Twelve quantum particles joined as a ring of twelve: bounds from springs

Twelve distinguishable particles of mass 1, except that number 12 has mass 10, move in the two-dimensional continuum at zero total momentum. They are bonded along 1–2, 1–12, 2–3, 3–4, 4–5, 5–6, 6–7, 7–8, 8–9, 9–10, 10–11, 11–12, and H = Σpᵢ²/2mᵢ + Σ_bonds v(r), with ħ = 1. Bound the ground-state energy E for v = −1/r and v = r.

Bounds are rounded outwards (lower ones down, upper ones up), and the constants in their formulas in the safe direction. Percentages come from the printed numbers.

If the kinetic energy is at least Σap², with each p conjugate to its bond, then E is at least the sum of the lowest levels e(a) of ap² + v. The naive split divides each particle's 1/2m equally among its bonds. Any springs kr²/2 on the bonds give a split that wastes nothing: if their ground state has ⟨r²⟩ = D on a bond, then a = kD²/2 and p = Σₗ⟨rₗ·r⟩pₗ/⟨r²⟩ (optimized Hall–Post). In the tables D, a and e are rounded down in turn, and sums count each bond of a row. For k = 1 the normal modes' z = ω² solve (z − 1)(z − 2)(z − 3)(z² − 4z + 1)(5z⁶ − 61z⁵ + 281z⁴ − 604z³ + 602z² − 235z + 21) = 0, and are 0.124, 0.268, 0.645, 1, 1.53, 2, 2.54, 3, 3.42, 3.73, 3.93, so Σω = ΣD ≈ 14.4.
bonds | naive a | D | a
1–2, 10–11 | 1/4 + 1/4 = 1/2 | 1.24255 | 0.77196
1–12, 11–12 | 1/4 + 1/40 = 11/40 | 0.91069 | 0.41467
2–3, 9–10 | 1/4 + 1/4 = 1/2 | 1.25984 | 0.79359
3–4, 8–9 | 1/4 + 1/4 = 1/2 | 1.26395 | 0.79878
4–5, 7–8 | 1/4 + 1/4 = 1/2 | 1.26539 | 0.80060
5–6, 6–7 | 1/4 + 1/4 = 1/2 | 1.26590 | 0.80125

For v = −1/r, scaling gives e(a) = −1/a. The best springs obey k ∝ 1/D^(3/2), solved by iteration (0.2 s) and rounded.
bond | naive e | e at k = 1 | tuned k | D | a | e
1–2 (×2) | −2.000 | −1.296 | 0.32 | 2.0963 | 0.7031 | −1.423
1–12 (×2) | −3.637 | −2.412 | 1 | 0.9836 | 0.4837 | −2.068
2–3 (×2) | −2.000 | −1.261 | 0.25 | 2.4794 | 0.7684 | −1.302
3–4 (×2) | −2.000 | −1.252 | 0.23 | 2.6119 | 0.7845 | −1.275
4–5 (×2) | −2.000 | −1.250 | 0.23 | 2.6318 | 0.7965 | −1.256
5–6 (×2) | −2.000 | −1.249 | 0.22 | 2.6841 | 0.7924 | −1.262
Summing over bonds gives E ≥ −27.274 (naive), −17.440 (k = 1) and −17.172 (tuned k). Parabolas α + 1.11 kr²/2 that touch v lie above it, so envelope theory gives Σα + Σω ≤ −12.869 + 8.142 × √1.11, and E ≤ −4.290. A Gaussian with variances sD has ⟨H⟩ ≤ 2.0355/s − 10.476/√s, so E ≤ −13.479 at s = 0.151. Write it as exp(−ρ²/4s). Any function of this hyperradius ρ sees at most −0.37010∇² − 47.439/ρ in 22 dimensions, the operator that reproduces those terms, so E ≤ −13.788.
Thus −17.172 ≤ E ≤ −13.788. Relative to the best upper bound, the three splits fall short by 98%, 26% and 25%, and the envelope misses by 69%. Tuning the springs closes 7% of the gap left at k = 1.

For v = r, scaling gives e(a) ≥ 1.73721 a^(1/3). The best springs obey k ∝ 1/√D, solved by iteration (0.1 s) and rounded.
bond | naive e | e at k = 1 | tuned k | D | a | e
1–2 (×2) | 1.378 | 1.59361 | 0.83 | 1.35250 | 0.75914 | 1.58474
1–12 (×2) | 1.129 | 1.29544 | 1 | 0.92536 | 0.42814 | 1.30932
2–3 (×2) | 1.378 | 1.60836 | 0.82 | 1.38907 | 0.79110 | 1.60668
3–4 (×2) | 1.378 | 1.61186 | 0.81 | 1.40258 | 0.79672 | 1.61047
4–5 (×2) | 1.378 | 1.61308 | 0.81 | 1.40511 | 0.79960 | 1.61241
5–6 (×2) | 1.378 | 1.61352 | 0.81 | 1.40586 | 0.80045 | 1.61298
Summing over bonds gives E ≥ 16.038 (naive), 18.67174 (k = 1) and 18.67320 (tuned k). Parabolas α + 1.05 kr²/2 that touch v lie above it, so envelope theory gives Σα + Σω ≤ 6.789 + 13.200 × √1.05, and E ≤ 20.315. A Gaussian with variances sD has ⟨H⟩ ≤ 3.3000/s + 17.193 √s, so E ≤ 18.744 at s = 0.528. Functions of its hyperradius see at most −0.60000∇² + 3.7075 ρ in 22 dimensions, so E ≤ 18.734.
Thus 18.67320 ≤ E ≤ 18.734. Relative to the best upper bound, the three splits fall short by 14%, 0.33% and 0.32%, and the envelope misses by 8.4%. Tuning the springs closes 2% of the gap left at k = 1.